Raising a lower bound with many small moment matrices: 6 electrons in 6 orbitals of formyl fluoride with the three bonds at C each 24° out of plane

Formyl fluoride (CHFO, SMILES O=CF), with the three bonds at C each 24° out of plane. Bond lengths in Å: O–C 1.17; C–F 1.34. We keep 6 electrons in 6 localized RHF/6-31G* orbitals, and freeze the other 18. Filled in the mean field: 1 = σ(C–F), 2 = p(F), 3 = π(O–C). Empty: 4 = π*(O–C), 5 = σ*(C–F), 6 = outer p(F). Outer orbitals lie beyond the valence shells.

Let a_p and b_p remove an up and a down electron from orbital p, and E_pq = a_p†a_q + b_p†b_q. Then H = Σ h_pq E_pq + ½ Σ (pq|rs) (E_pq E_rs − δ_qr E_ps) is defined by these rounded integrals, with h_pq = h_qp and (pq|rs) = (qp|rs) = (rs|pq). Any others are set to zero. That can drop small repulsion integrals, apart from their mean field, which we add to h. With that and the rounding, this H is only a model of the active space. Energies are in millihartree.
h11 = −4251, h22 = −3557, h33 = −2475, h44 = −2234, h55 = −2630, h66 = −1598, h12 = 52, h13 = 38, h14 = −64, h15 = 368, h23 = −93, h24 = −155, h26 = 548, h34 = 159, h35 = −54, h36 = −87, h45 = 102, h46 = 163, h56 = 8
(11|11) = 943, (11|22) = 752, (11|33) = 360, (11|44) = 425, (11|55) = 699, (11|66) = 630, (22|22) = 870, (22|33) = 294, (22|44) = 343, (22|55) = 557, (22|66) = 720, (33|33) = 579, (33|44) = 546, (33|55) = 425, (33|66) = 289, (44|44) = 572, (44|55) = 486, (44|66) = 330, (55|55) = 642, (55|66) = 495, (66|66) = 641
(12|12) = 72, (14|14) = 11, (15|15) = 171, (16|16) = 22, (24|24) = 28, (25|25) = 24, (26|26) = 167, (34|34) = 169, (35|35) = 15, (45|45) = 28, (46|46) = 19, (56|56) = 22
(11|12) = −11, (11|14) = 22, (11|15) = −143, (11|23) = 15, (11|24) = 54, (11|26) = −170, (11|34) = −75, (11|35) = 16, (11|36) = 19, (11|45) = −13, (11|46) = −58, (22|13) = −11, (22|14) = 21, (22|15) = −187, (22|24) = 101, (22|26) = −223, (22|34) = −41, (22|35) = 11, (22|36) = 25, (22|45) = −10, (22|46) = −77, (33|12) = −10, (33|15) = 59, (33|23) = −11, (33|24) = −39, (33|34) = 73, (33|46) = 25, (33|56) = −12, (44|15) = 67, (44|24) = −35, (44|26) = −23, (44|36) = −11, (44|46) = 24, (44|56) = −10, (55|12) = −10, (55|15) = −15, (55|16) = −10, (55|23) = 13, (55|24) = 14, (55|26) = −105, (55|34) = −76, (55|46) = −20, (66|14) = 15, (66|15) = −137, (66|24) = 75, (66|26) = −164, (66|34) = −40, (66|36) = 19, (66|45) = −10, (66|46) = −58
(12|16) = −15, (12|25) = −29, (12|45) = −19, (12|56) = 34, (14|15) = −12, (14|45) = 12, (15|24) = −51, (15|26) = 102, (15|34) = −24, (15|36) = −11, (15|46) = 35, (16|25) = 19, (16|56) = −10, (23|34) = −25, (24|26) = −48, (24|46) = −18, (25|56) = −13, (26|46) = 39, (34|36) = 14, (35|45) = −16, (45|56) = −10

E₀ is the lowest energy of this finite-basis H for 6 electrons with total spin 0. ⟨H⟩ is linear in the moments γ_pq = ⟨E_pq⟩ and Γ(pq|rs) = ⟨E_pq E_rs⟩ − δ_qr γ_ps, the spin-free one- and two-electron reduced density matrices (RDMs). As H is real, we can take the state to be real, with γ_pq = γ_qp and Γ(pq|rs) = Γ(rs|pq) = Γ(qp|sr). Minimizing ⟨H⟩ over all values of the moments that meet a chosen set of necessary conditions is a semidefinite program, and gives a lower bound (the variational 2-RDM method, or bootstrap).

Our operators are the excitations E_pq, the triplet excitations M_pq = √6 b_p†a_q, the singlet pairs S_pq = b_q a_p + b_p a_q, the triplet pairs T_pq = √6 a_q a_p, the hole pairs S† and T†, and c_p = √2 a_p and c†. The square roots only clear fractions. Averaging a state over all directions of its spin leaves γ and Γ unchanged, so we always do so, for trial states too. Then γ and Γ determine the averages of our operators' products. Normal ordering gives
⟨S_pq†S_rs⟩ = Γ(pr|qs) + Γ(ps|qr)
⟨T_pq†T_rs⟩ = Γ(pr|qs) − Γ(ps|qr)
For holes, add 2δ_pq w_rs + 2δ_rs w_pq − δ_ps w_rq − δ_rq w_ps to each Γ(pq|rs), where w = δ − γ.

The N-representability conditions that we impose are:
- Sum rules, two for the number of electrons and one for the total spin: Σ γ_pp = 6, Σ_r Γ(pq|rr) = 5γ_pq and Σ_r Γ(pr|rq) = −γ_pq.
- Box bounds: 0 ≤ γ_pp ≤ 2, 0 ≤ Γ(pp|qq) ≤ 4, and any other γ is within ±1 and Γ within ±2.
- ⟨A†A⟩ ≥ 0 for each single operator A above.
- The square O†O has ⟨O†O⟩ ≥ 0 for every real combination O of the operators in a chosen basis, so that their moment matrix ⟨A†B⟩ is positive semidefinite. It has a block for each type of operator, and the constant 1 counts as type E. Complete blocks give the P (S, T), Q (S†, T†) and G (E, M) conditions.

This H is small enough to diagonalize, so we do that first. To make a trial state, we take the main kets of the exact lowest state, and optimize and round their amplitudes. This trial state, which we don't normalize, gives an upper bound. In its kets, pq creates the singlet pair a_p†b_q† + a_q†b_p†, and pp creates a_p†b_p†.
ψ = 500|11 22 33⟩ − 98|11 22 44⟩ − 32|22 33 55⟩ − 24|11 33 66⟩ + 12|15 24 33⟩ − 11|11 22 34⟩ − 11|15 26 33⟩ + 10|11 33 46⟩ − 9|11 23 44⟩ − 9|11 33 44⟩ − 6|11 33 55⟩ + 6|22 44 55⟩ + 5|11 22 45⟩ − 5|11 22 46⟩ − 5|11 24 33⟩ + 5|11 44 66⟩ + 5|15 22 33⟩ + 4|12 33 56⟩ + 4|15 22 34⟩ + 4|22 33 45⟩ − 3|11 22 55⟩ + 3|15 26 44⟩ + 2|15 22 36⟩ + 2|15 33 44⟩ − 2|22 33 66⟩ − 2|24 33 55⟩ + 2|33 55 66⟩ − |11 26 44⟩ + |15 23 44⟩ − |15 33 46⟩ + |26 33 55⟩ − |33 46 55⟩
Its energy is U ≈ −12765.637, and its correlation energy, counted from its first ket, is 72. The orbitals hold 1.99, 1.99, 1.92, 0.08, 0.01 and 0.01 electrons. By the gap we mean U minus the lower bound, and by a gain or loss a rise or fall of the lower bound. We also solve with complete blocks beforehand, and use that bound and E₀ to judge our progress and decide when to stop.

We start with these operators in the basis:
Complete blocks: E, M
The bound is then −12775.52.

Small matrices are cheaper than large ones, so instead of enlarging that basis we now choose small sets of operators of one type, and require each set's own moment matrix to be positive semidefinite. Sets may overlap. A step can start a new set, extend one, or merge two, and its cost is the number of new entries below the diagonal. At each step we look for moves that would rule out the current minimizer, and shortlist them by cheap estimates that use ψ. We try each candidate by solving again, and keep the one that gains most for its cost. Those that we show or work through are picked afterwards: the best of each sort of move, and a random sample of the others. Choices are made before rounding, and ties or very near ties are broken arbitrarily. Gains, losses and computed bounds follow from the rounded gaps, so a very small gain or loss shows as zero. Moments, matrix entries, weights and other diagnostics are each rounded from unrounded values, so they can disagree in the last digits, or show as zero when small. Numbers are computed in floating point unless they are called proved. Proved bounds are rounded outwards, and the windows between them come from the printed numbers, as do percentages. By the minimizer we mean the optimal moments, taken near their analytic centre if they aren't unique.

Steps 1 to 8, showing only what we keep:
step | gap | choice | cost | gain
1 | 9.88 | start {S33, S44, S55} | 3 | 0.75
2 | 9.13 | add S11 to {S33, S44, S55} | 3 | 0.85
3 | 8.28 | start {S34, S55} | 1 | 0.25
4 | 8.03 | start {S33†, S44†} | 1 | 0.29
5 | 7.74 | start {T24, T26} | 1 | 0.23
6 | 7.51 | start {S11†, S55†} | 1 | 0.18
7 | 7.33 | add S66† to {S11†, S55†} | 2 | 0.39
8 | 6.94 | add S22 to {S11, S33, S44, S55} | 4 | 0.51

The dual solution is a certificate: it writes ⟨H⟩ as the bound plus nonnegative terms, such as weighted squares. A term's slack is its value in ψ, so the slacks add up to the gap and show where the bound, or ψ, falls short. In a tight certificate, an operator's square can therefore have a large weight only if the operator nearly annihilates ψ. A certificate's split into squares isn't unique, so squares that we quote in different places can come from different splits.

Step 9. The gap is 6.43. We try 20 candidates, and show 6.
Terms with most slack, taking at most one from each block: the square of E33 + 0.95 E44 + 0.72 E15 − 1.81 + … with weight 292 has 0.9; the square of M46 − M66 − 0.75 M55 − 0.71 M24 + … with weight 24 has 0.6; the square of S55 + 0.61 S44 + 0.14 S33 + 0.09 S11 + … with weight 37 has 0.40.
The minimizer has Γ(22|22) = 1.964 (1.981 in ψ). For A = S22†, B = S66† and C = S55†,
⟨A†A⟩ = 4 − 4γ22 + 2Γ(22|22) = 0.0130
⟨A†B⟩ = 2Γ(26|26) = −0.236, ⟨B†B⟩ = 4 − 4γ66 + 2Γ(66|66) = 3.97
⟨A†C⟩ = 2Γ(25|25) = −0.102, ⟨B†C⟩ = 2Γ(56|56) = 0.01, ⟨C†C⟩ = 4 − 4γ55 + 2Γ(55|55) = 3.95
So O = A + 0.06B + 0.03C has ⟨O†O⟩ = −0.0036, against 0.0065 in ψ.
candidate | a violated O | ⟨O†O⟩ | in ψ | cost | gain
merge {S34, S55} and {S11, S22, S33, S44, S55} | (no short one found with round coefficients and a sizeable violation) | – | – | 4 | 0.21
add S26† to {S33†, S44†} | S33† + 0.5 S26† + 0.2 S44† | −0.0076 | 0.0042 | 2 | 0.06
add S34† to {S33†, S44†} | S34† + 0.8 S33† + 0.14 S44† | −0.0071 | 0.0021 | 2 | 0.15
add S22† to {S11†, S55†, S66†} | S22† + 0.9 S11† + 0.1 S55† + 0.1 S66† | −0.023 | 0.018 | 3 | 0.12
start {T14†, T15†} | T15† − 0.2 T14† | −0.0015 | 0.0011 | 1 | 0.06
start {T34†, T35†} | T34† − 0.1 T35† | −0.0013 | 0.0015 | 1 | 0.02
We add S34† to {S33†, S44†}.

Step 10. The gap is 6.28. We try 20 candidates, and show 8.
The off-diagonal moments that lower the minimizer's energy most, relative to ψ, are Γ(26|26) = −0.118 (−0.095 in ψ; coefficient 167 in ⟨H⟩, counting every term with this moment), Γ(22|24) = −0.036 (−0.018 in ψ; coefficient 202 in ⟨H⟩) and Γ(11|24) = −0.064 (−0.037 in ψ; coefficient 108 in ⟨H⟩).
candidate | a violated O | ⟨O†O⟩ | in ψ | cost | gain
merge {S34, S55} and {S11, S22, S33, S44, S55} | S55 − 0.8 S34 − 0.3 S44 + 0.06 S11 − 0.05 S33 + 0.02 S22 | −0.017 | 0.0057 | 4 | 0.23
add S11 to {S34, S55} | S55 − 0.8 S34 + 0.07 S11 | −0.013 | 0.0047 | 2 | 0.13
add S66 to {S34, S55} | S34 + 0.8 S66 − 0.6 S55 | −0.022 | 0.015 | 2 | 0.03
add S22† to {S11†, S55†, S66†} | S22† + 0.9 S11† + 0.1 S55† + 0.1 S66† | −0.019 | 0.018 | 3 | 0.10
add S22† to {S33†, S34†, S44†} | S33† + 0.8 S22† + 0.24 S44† | −0.021 | 0.012 | 3 | 0.11
start {S22, S66} | S66 + 0.06 S22 | −0.0018 | 0.00065 | 1 | 0.01
start {S22†, S34†, S44†} | S34† − 0.8 S22† − 0.07 S44† | −0.020 | 0.014 | 3 | 0.05
start {T14†, T15†} | T15† − 0.2 T14† | −0.0014 | 0.0011 | 1 | 0.06
We add S11 to {S34, S55}.

Step 11. The gap is 6.15. We try 23 candidates, and show 8.
The minimizer has γ55 = 0.019 (0.014 in ψ) and γ45 = −0.010 (−0.005 in ψ; coefficient 204 in ⟨H⟩). For A = T15† and B = T14†,
⟨A†A⟩ = 6 − 3γ11 − 3γ55 + Γ(11|55) − Γ(15|51) = 0
⟨A†B⟩ = −3γ45 + Γ(11|45) − Γ(14|51) = 0.0067, ⟨B†B⟩ = 6 − 3γ11 − 3γ44 + Γ(11|44) − Γ(14|41) = 0.032
So O = A − 0.2B has ⟨O†O⟩ = −0.0014, against 0.0011 in ψ.
candidate | a violated O | ⟨O†O⟩ | in ψ | cost | gain
merge {S11, S22, S33, S44, S55} and {S11, S34, S55} | S55 − 0.6 S34 + 0.07 S11 + 0.03 S22 | −0.0030 | 0.0039 | 3 | 0.10
add S46 to {S11, S34, S55} | S55 − 0.8 S34 + 0.8 S46 + 0.07 S11 | −0.0083 | 0.0039 | 3 | 0.06
add S34† to {S11†, S55†, S66†} | S11† + S34† + 0.07 S55† | −0.016 | 0.0038 | 3 | 0.03
add S44† to {S11†, S55†, S66†} | S11† + 0.07 S55† + 0.03 S44† + 0.02 S66† | −0.0037 | 0.0054 | 3 | 0.16
add S45† to {S11†, S55†, S66†} | S11† + 0.07 S55† − 0.02 S45† + 0.02 S66† | −0.0010 | 0.0015 | 3 | 0.08
add T15 to {T24, T26} | T26 + 0.4 T15 − 0.05 T24 | −0.0011 | 0.00035 | 2 | 0.08
start {S22†, S33†, S34†} | S34† − 0.6 S22† + 0.2 S33† | −0.011 | 0.0065 | 3 | 0.03
start {T14†, T15†} | T15† − 0.2 T14† | −0.0014 | 0.0011 | 1 | 0.07
We start {T14†, T15†}.

Step 12. The gap is 6.08. We try 21 candidates, and show 9.
candidate | a violated O | ⟨O†O⟩ | in ψ | cost | gain
merge {S11, S22, S33, S44, S55} and {S11, S34, S55} | S55 − 0.6 S34 + 0.07 S11 + 0.03 S22 | −0.0028 | 0.0039 | 3 | 0.10
add S23 to {S11, S22, S33, S44, S55} | S44 + 0.2 S33 + 0.05 S22 − 0.05 S23 + 0.03 S11 | −0.0042 | 0.010 | 5 | 0.11
add S34 to {S11, S22, S33, S44, S55} | S55 − 0.6 S34 + 0.07 S11 + 0.03 S22 | −0.0028 | 0.0039 | 5 | 0.10
add S44† to {S11†, S55†, S66†} | S11† + 0.07 S55† + 0.03 S44† + 0.02 S66† | −0.0038 | 0.0054 | 3 | 0.16
add S22† to {S33†, S34†, S44†} | S34† − 0.8 S22† − 0.06 S44† | −0.020 | 0.012 | 3 | 0.12
start {S22†, S34†, S44†} | S34† − 0.8 S22† − 0.06 S44† | −0.020 | 0.012 | 3 | 0.06
start {T12†, T45†} | T12† + 0.03 T45† | −0.0019 | 0.0036 | 1 | 0.01
start {T15†, T34†} | T34† − 0.9 T15† | −0.010 | 0.0022 | 1 | 0.03
start {T34†, T35†} | T34† − 0.1 T35† | −0.0018 | 0.0015 | 1 | 0.06
We start {T34†, T35†}.

Step 13. The gap is 6.02. We try 22 candidates, and show 7.
The minimizer has Γ(13|14) = −0.006 (0.000 in ψ; coefficient 0 in ⟨H⟩). For A = S11†, B = S34† and C = S55†,
⟨A†A⟩ = 4 − 4γ11 + 2Γ(11|11) = 0.022
⟨A†B⟩ = 2Γ(13|14) = −0.012, ⟨B†B⟩ = 2 − γ33 − γ44 + Γ(33|44) + Γ(34|43) = 0.003
⟨A†C⟩ = 2Γ(15|15) = −0.28, ⟨B†C⟩ = 2Γ(35|45) = 0.01, ⟨C†C⟩ = 4 − 4γ55 + 2Γ(55|55) = 3.95
So O = A + B + 0.07C has ⟨O†O⟩ = −0.017, against 0.0038 in ψ.
candidate | a violated O | ⟨O†O⟩ | in ψ | cost | gain
merge {S11, S22, S33, S44, S55} and {S11, S34, S55} | S55 − 0.6 S34 + 0.07 S11 + 0.03 S22 | −0.0028 | 0.0039 | 3 | 0.10
add S46 to {S11, S34, S55} | S55 − 0.9 S34 + 0.8 S46 + 0.07 S11 | −0.010 | 0.0048 | 3 | 0.06
add S44† to {S11†, S55†, S66†} | S11† + 0.07 S55† + 0.03 S44† + 0.02 S66† | −0.0039 | 0.0054 | 3 | 0.17
start {S22, S34, S66} | S66 + 0.7 S34 + 0.06 S22 | −0.020 | 0.0039 | 3 | 0.04
start {S22, S66} | S66 + 0.06 S22 | −0.0018 | 0.00065 | 1 | 0.02
start {S11†, S34†, S55†} | S11† + S34† + 0.07 S55† | −0.017 | 0.0038 | 3 | 0.02
start {T15†, T34†} | T15† − 0.9 T34† | −0.0075 | 0.0021 | 1 | 0.02
We add S44† to {S11†, S55†, S66†}.

Step 14. The gap is 5.85. We try 21 candidates, and show 6.
candidate | a violated O | ⟨O†O⟩ | in ψ | cost | gain
merge {S11, S22, S33, S44, S55} and {S11, S34, S55} | S55 − 0.6 S34 + 0.07 S11 + 0.03 S22 | −0.0027 | 0.0039 | 3 | 0.09
add S11† to {S33†, S34†, S44†} | S33† − 0.5 S11† + 0.2 S44† | −0.010 | 0.0041 | 3 | 0.01
add S22† to {S11†, S44†, S55†, S66†} | S22† + 0.06 S66† + 0.05 S44† | −0.0082 | 0.0085 | 4 | 0.30
start {S22, S34, S66} | S66 + 0.7 S34 + 0.06 S22 | −0.020 | 0.0039 | 3 | 0.05
start {S22, S66} | S66 + 0.06 S22 | −0.0021 | 0.00065 | 1 | 0.02
start {S34, S66} | S34 + 0.9 S66 | −0.011 | 0.014 | 1 | 0.00
We add S22† to {S11†, S44†, S55†, S66†}.

Step 15. The gap is 5.55. We try 22 candidates, and show 8.
The minimizer has Γ(24|24) = −0.08 (−0.03 in ψ; coefficient 28 in ⟨H⟩). For A = S33†, B = S22† and C = S44†,
⟨A†A⟩ = 4 − 4γ33 + 2Γ(33|33) = 0.151
⟨A†B⟩ = 2Γ(23|23) = 0.016, ⟨B†B⟩ = 4 − 4γ22 + 2Γ(22|22) = 0.022
⟨A†C⟩ = 2Γ(34|34) = −0.758, ⟨B†C⟩ = 2Γ(24|24) = −0.157, ⟨C†C⟩ = 4 − 4γ44 + 2Γ(44|44) = 3.82
So O = A + 0.6B + 0.2C has ⟨O†O⟩ = −0.010, against 0.0052 in ψ.
candidate | a violated O | ⟨O†O⟩ | in ψ | cost | gain
merge {S33†, S34†, S44†} and {S11†, S22†, S44†, S55†, S66†} | S33† + 0.7 S22† − 0.6 S11† + 0.2 S44† + 0.01 S66† + 0.002 S55† | −0.034 | 0.0057 | 8 | 0.18
add S26 to {S11, S22, S33, S44, S55} | S44 + 0.7 S26 + 0.2 S33 + 0.04 S22 | −0.0046 | 0.0073 | 5 | 0.06
add S33† to {S11†, S22†, S44†, S55†, S66†} | S33† + 0.7 S22† − 0.6 S11† + 0.2 S44† | −0.033 | 0.0074 | 5 | 0.06
add T15 to {T24, T26} | T26 + 0.5 T15 | −0.0011 | 0.0010 | 2 | 0.18
start {S22, S66} | S66 + 0.06 S22 | −0.0041 | 0.00065 | 1 | 0.07
start {S12†, S56†} | S12† + 0.04 S56† | −0.0021 | 0.0012 | 1 | 0.04
start {T15, T26, T36} | T26 + 0.5 T15 − 0.2 T36 | −0.0020 | 0.0014 | 3 | 0.07
start {T12†, T45†, T56†} | T12† + 0.03 T45† + 0.02 T56† | −0.0046 | 0.00066 | 3 | 0.10
We add T15 to {T24, T26}.

Step 16. The gap is 5.37. We try 23 candidates, and show 7.
Slack in each block or other part of the certificate, leaving out any that rounds to zero: E 2.8, M 1.5, S 0.3, S† 0.6, T 0.1, T† 0.1.
candidate | a violated O | ⟨O†O⟩ | in ψ | cost | gain
merge {S11, S22, S33, S44, S55} and {S11, S34, S55} | S55 − 0.6 S34 + 0.07 S11 + 0.02 S22 | −0.0021 | 0.0028 | 3 | 0.06
merge {S33†, S34†, S44†} and {S11†, S22†, S44†, S55†, S66†} | S33† − 0.7 S11† + 0.7 S22† + 0.2 S44† − 0.01 S55† + 0.01 S66† | −0.040 | 0.0045 | 8 | 0.18
add S26 to {S11, S22, S33, S44, S55} | S44 + 0.7 S26 + 0.2 S33 + 0.04 S22 | −0.0049 | 0.0073 | 5 | 0.07
add S66 to {S11, S22, S33, S44, S55} | S66 + 0.6 S55 + 0.07 S22 + 0.06 S11 | −0.014 | 0.0023 | 5 | 0.27
add S46† to {S11†, S22†, S44†, S55†, S66†} | S22† + 0.06 S66† + 0.04 S44† − 0.03 S46† + 0.02 S55† | −0.0019 | 0.0033 | 5 | 0.08
start {S22, S66} | S66 + 0.06 S22 | −0.0035 | 0.00065 | 1 | 0.05
start {S11†, S33†, S44†} | S33† − 0.6 S11† + 0.2 S44† | −0.015 | 0.0055 | 3 | 0.01
We add S66 to {S11, S22, S33, S44, S55}.

Step 17. The gap is 5.10. We try 23 candidates, and show 7.
candidate | a violated O | ⟨O†O⟩ | in ψ | cost | gain
merge {S33†, S34†, S44†} and {S11†, S22†, S44†, S55†, S66†} | S33† − 0.8 S11† + 0.5 S22† + 0.2 S44† − 0.01 S55† + 0.01 S66† | −0.038 | 0.0046 | 8 | 0.19
add S26 to {S11, S22, S33, S44, S55, S66} | S26 + S44 + 0.2 S33 + 0.04 S22 | −0.0081 | 0.010 | 6 | 0.10
add S35† to {S33†, S34†, S44†} | S33† + S34† − 0.2 S35† + 0.18 S44† | −0.0015 | 0.0039 | 3 | 0.03
add S55† to {S33†, S34†, S44†} | S33† + 0.2 S44† + 0.03 S55† | −0.0026 | 0.0041 | 3 | 0.10
add S46† to {S11†, S22†, S44†, S55†, S66†} | S22† + 0.06 S66† + 0.04 S44† − 0.03 S46† + 0.02 S55† | −0.0020 | 0.0033 | 5 | 0.11
start {S34, S66} | S34 + 0.9 S66 | −0.012 | 0.014 | 1 | 0.00
start {T12†, T45†, T56†} | T12† + 0.03 T45† + 0.02 T56† | −0.0049 | 0.00066 | 3 | 0.11
We start {T12†, T45†, T56†}.

Step 18. The gap is 4.99. We try 23 candidates, and show 8.
The minimizer has Γ(13|13) = 0.013 (0.001 in ψ; coefficient 0 in ⟨H⟩). For A = S33†, B = S11† and C = S44†,
⟨A†A⟩ = 4 − 4γ33 + 2Γ(33|33) = 0.151
⟨A†B⟩ = 2Γ(13|13) = 0.027, ⟨B†B⟩ = 4 − 4γ11 + 2Γ(11|11) = 0.020
⟨A†C⟩ = 2Γ(34|34) = −0.758, ⟨B†C⟩ = 2Γ(14|14) = −0.034, ⟨C†C⟩ = 4 − 4γ44 + 2Γ(44|44) = 3.82
So O = A − 0.6B + 0.2C has ⟨O†O⟩ = −0.016, against 0.0055 in ψ.
candidate | a violated O | ⟨O†O⟩ | in ψ | cost | gain
merge {S33†, S34†, S44†} and {S11†, S22†, S44†, S55†, S66†} | S33† − 0.8 S11† + 0.5 S22† + 0.2 S44† − 0.02 S55† + 0.004 S66† | −0.032 | 0.0033 | 8 | 0.18
add S26 to {S11, S34, S55} | S55 − 0.8 S34 + 0.7 S26 + 0.07 S11 | −0.0039 | 0.0068 | 3 | 0.03
add S46 to {S11, S22, S33, S44, S55, S66} | S46 − S55 − 0.9 S66 − 0.1 S11 − 0.1 S22 | −0.0093 | 0.0078 | 6 | 0.13
add S55† to {S33†, S34†, S44†} | S33† + 0.2 S44† + 0.03 S55† | −0.0026 | 0.0041 | 3 | 0.10
add S15† to {S11†, S22†, S44†, S55†, S66†} | S22† − 0.3 S15† + 0.06 S66† + 0.04 S44† + 0.02 S55† | −0.0013 | 0.0073 | 5 | 0.07
add S24† to {S11†, S22†, S44†, S55†, S66†} | S22† + 0.5 S24† + 0.06 S66† + 0.03 S44† | −0.0030 | 0.0076 | 5 | 0.12
start {S11†, S33†, S44†} | S33† − 0.6 S11† + 0.2 S44† | −0.016 | 0.0055 | 3 | 0.00
start {S22†, S34†, S44†} | S34† − 0.6 S22† − 0.05 S44† | −0.0075 | 0.0072 | 3 | 0.01
We add S55† to {S33†, S34†, S44†}.

Step 19. The gap is 4.89. We try 22 candidates, and show 8.
The minimizer has Γ(24|64) = −0.0037 (−0.0004 in ψ; coefficient −36 in ⟨H⟩). For A = S26, B = S44 and C = S33,
⟨A†A⟩ = Γ(22|66) + Γ(26|62) = 0.0053
⟨A†B⟩ = 2Γ(24|64) = −0.0074, ⟨B†B⟩ = 2Γ(44|44) = 0.1599
⟨A†C⟩ = 2Γ(23|63) = −0.0054, ⟨B†C⟩ = 2Γ(34|34) = −0.759, ⟨C†C⟩ = 2Γ(33|33) = 3.83
So O = A + 0.8B + 0.16C has ⟨O†O⟩ = −0.0022, against 0.0073 in ψ.
candidate | a violated O | ⟨O†O⟩ | in ψ | cost | gain
merge {S11, S34, S55} and {S11, S22, S33, S44, S55, S66} | S66 + 0.8 S34 + 0.1 S44 + 0.06 S22 + 0.03 S33 | −0.017 | 0.0037 | 4 | 0.08
add S22 to {S11, S34, S55} | S55 − 0.6 S34 + 0.07 S11 + 0.02 S22 | −0.0020 | 0.0028 | 3 | 0.03
add S66 to {S11, S34, S55} | S34 + 0.9 S66 − 0.5 S55 | −0.015 | 0.015 | 3 | 0.04
add S26 to {S11, S22, S33, S44, S55, S66} | S26 + S44 + 0.2 S33 + 0.03 S22 | −0.0065 | 0.0082 | 6 | 0.10
add S45† to {S11†, S22†, S44†, S55†, S66†} | S11† − 0.3 S22† + 0.06 S55† − 0.02 S45† | −0.00075 | 0.0011 | 5 | 0.07
add S46† to {S11†, S22†, S44†, S55†, S66†} | S22† + 0.06 S66† + 0.03 S44† − 0.03 S46† + 0.02 S55† | −0.0019 | 0.0019 | 5 | 0.16
add S45† to {S33†, S34†, S44†, S55†} | S33† + 0.2 S44† − 0.03 S45† + 0.02 S55† | −0.0013 | 0.0020 | 4 | 0.07
start {S11†, S22†, S34†} | S34† − 0.6 S22† + 0.5 S11† | −0.011 | 0.012 | 3 | 0.02
We add S46† to {S11†, S22†, S44†, S55†, S66†}.

Step 20. The gap is 4.73. We try 22 candidates, and show 5.
Terms with most slack: the square of E15 + 0.92 E33 + 0.9 E44 − 1.92 + … with weight 288 has 0.7; the square of M55 + 0.89 M66 − 0.7 M46 − 0.66 M15 + … with weight 35 has 0.43.
The minimizer has Γ(23|24) = 0.005 (−0.001 in ψ; coefficient 0 in ⟨H⟩) and γ44 = 0.085 (0.080 in ψ). For A = S34†, B = S22† and C = S44†,
⟨A†A⟩ = 2 − γ33 − γ44 + Γ(33|44) + Γ(34|43) = 0.003
⟨A†B⟩ = 2Γ(23|24) = 0.0104, ⟨B†B⟩ = 4 − 4γ22 + 2Γ(22|22) = 0.020
⟨A†C⟩ = −2γ34 + 2Γ(34|44) = 0.09, ⟨B†C⟩ = 2Γ(24|24) = −0.12, ⟨C†C⟩ = 4 − 4γ44 + 2Γ(44|44) = 3.82
So O = A − 0.6B − 0.04C has ⟨O†O⟩ = −0.0091, against 0.0062 in ψ.
candidate | a violated O | ⟨O†O⟩ | in ψ | cost | gain
merge {S11, S34, S55} and {S11, S22, S33, S44, S55, S66} | S66 + 0.8 S34 + 0.1 S44 + 0.06 S22 + 0.02 S33 | −0.017 | 0.0046 | 4 | 0.06
add S66 to {S11, S34, S55} | S34 + 0.9 S66 − 0.4 S55 | −0.015 | 0.014 | 3 | 0.03
add S24† to {S11†, S22†, S44†, S46†, S55†, S66†} | S22† + 0.6 S24† + 0.06 S66† − 0.03 S46† + 0.02 S44† | −0.0042 | 0.0051 | 6 | 0.17
add T14 to {T15, T24, T26} | T26 + 0.5 T15 − 0.06 T24 + 0.05 T14 | −0.00041 | 0.00042 | 3 | 0.05
start {S22†, S34†, S44†} | S34† − 0.6 S22† − 0.04 S44† | −0.0091 | 0.0062 | 3 | 0.02
We add S24† to {S11†, S22†, S44†, S46†, S55†, S66†}.

Step 21. The gap is 4.56. We try 19 candidates, and show 6.
The minimizer has γ55 = 0.019 (0.014 in ψ). For A = T15†, B = T14† and C = T24†,
⟨A†A⟩ = 6 − 3γ11 − 3γ55 + Γ(11|55) − Γ(15|51) = 0.00063
⟨A†B⟩ = −3γ45 + Γ(11|45) − Γ(14|51) = 0.0047, ⟨B†B⟩ = 6 − 3γ11 − 3γ44 + Γ(11|44) − Γ(14|41) = 0.036
⟨A†C⟩ = Γ(12|54) − Γ(14|52) = 0.0028, ⟨B†C⟩ = −3γ12 + Γ(12|44) − Γ(14|42) = 0.000, ⟨C†C⟩ = 6 − 3γ22 − 3γ44 + Γ(22|44) − Γ(24|42) = 0.023
So O = A − 0.1B − 0.1C has ⟨O†O⟩ = −0.00028, against 0.00085 in ψ.
candidate | a violated O | ⟨O†O⟩ | in ψ | cost | gain
merge {S11, S34, S55} and {S11, S22, S33, S44, S55, S66} | S66 + 0.8 S34 + 0.1 S44 + 0.06 S22 + 0.02 S33 | −0.016 | 0.0046 | 4 | 0.06
add S46 to {S11, S22, S33, S44, S55, S66} | S66 − 0.9 S46 + 0.9 S55 + 0.1 S22 + 0.08 S11 | −0.0065 | 0.0044 | 6 | 0.12
add S34† to {S11†, S22†, S24†, S44†, S46†, S55†, S66†} | S11† + 0.9 S34† + 0.07 S55† | −0.016 | 0.0033 | 7 | 0.03
add T24† to {T14†, T15†} | T15† − 0.1 T14† − 0.1 T24† | −0.00028 | 0.00085 | 2 | 0.02
start {S34, S55, S66} | S34 + 0.8 S66 − 0.4 S55 | −0.012 | 0.013 | 3 | 0.01
start {S11†, S22†, S34†} | S34† + 0.6 S11† − 0.4 S22† | −0.0087 | 0.011 | 3 | 0.01
We add S46 to {S11, S22, S33, S44, S55, S66}.

Steps 22 to 25, showing only what we keep:
step | gap | choice | cost | gain
22 | 4.44 | add T14 to {T15, T24, T26} | 3 | 0.04
23 | 4.40 | add T24† to {T14†, T15†} | 2 | 0.04
24 | 4.36 | add S45† to {S33†, S34†, S44†, S55†} | 4 | 0.06
25 | 4.30 | add S15† to {S11†, S22†, S24†, S44†, S46†, S55†, S66†} | 7 | 0.10

We stop here to keep the program small. We end with 8 sets and 75 entries, for which the bound is −12769.84 and the gap is 4.20:
set | loss if removed
S11, S34, S55 | 0.50
S11, S22, S33, S44, S46, S55, S66 | 1.43
S33†, S34†, S44†, S45†, S55† | 0.25
S11†, S15†, S22†, S24†, S44†, S46†, S55†, S66† | 1.50
T14, T15, T24, T26 | 0.60
T34†, T35† | 0.01
T12†, T45†, T56† | 0.22
T14†, T15†, T24† | 0.14
Merging all the sets of each type would take 117 entries and leave a gap of 3.93.

Completing every block, which gives all of P, Q and G, would leave a gap of 3.14. Adding the T1 and T2 conditions as well, ⟨O†O + OO†⟩ ≥ 0 for every cubic O, would leave 0.527.

The sum-of-squares certificate for the conditions that we chose, rounded to rational numbers and verified in exact arithmetic, proves E₀ ≥ −12769.84. These are some of its main squares:
weight | operator | slack
656 | E26 + 0.26 E15 + 0.23 E33 − 0.36 + … | 0.38
496 | E15 + 0.32 E44 + 0.31 E33 − 0.42 + … | 0.43
226 | E34 + 0.25 E33 + 0.2 E44 − 0.28 + … | 0.17
200 | E33 + 0.96 E44 + 0.55 E46 − 2.56 + … | 0.44
68 | S33† + 0.35 S34† + 0.19 S44† + … | 0.13
21 | M34 + 0.58 M55 + 0.43 M11 + 0.41 M44 + … | 0.07
Since E26 takes an electron from the nearly empty outer p(F), it nearly annihilates ψ, and its square averages to only 0.011 there.
The sum E33 + E44 counts the electrons in π(O–C) and π*(O–C) together, and that number fluctuates much less than its parts: its variance is 0.0058 in ψ, against 0.15 for E44 alone.
The sum E33 + E44 counts the electrons in π(O–C) and π*(O–C) together, and that number fluctuates much less than its parts: its variance is 0.0058 in ψ, against 0.14 for E33 alone.

With the trial state, we have proved −12769.84 ≤ E₀ ≤ −12765.63, a window of 4.21, or 5.8% of ψ's correlation energy. Our earlier diagonalization gave E₀ ≈ −12766.10, so the lower bound is off by 3.74 and the upper by 0.47.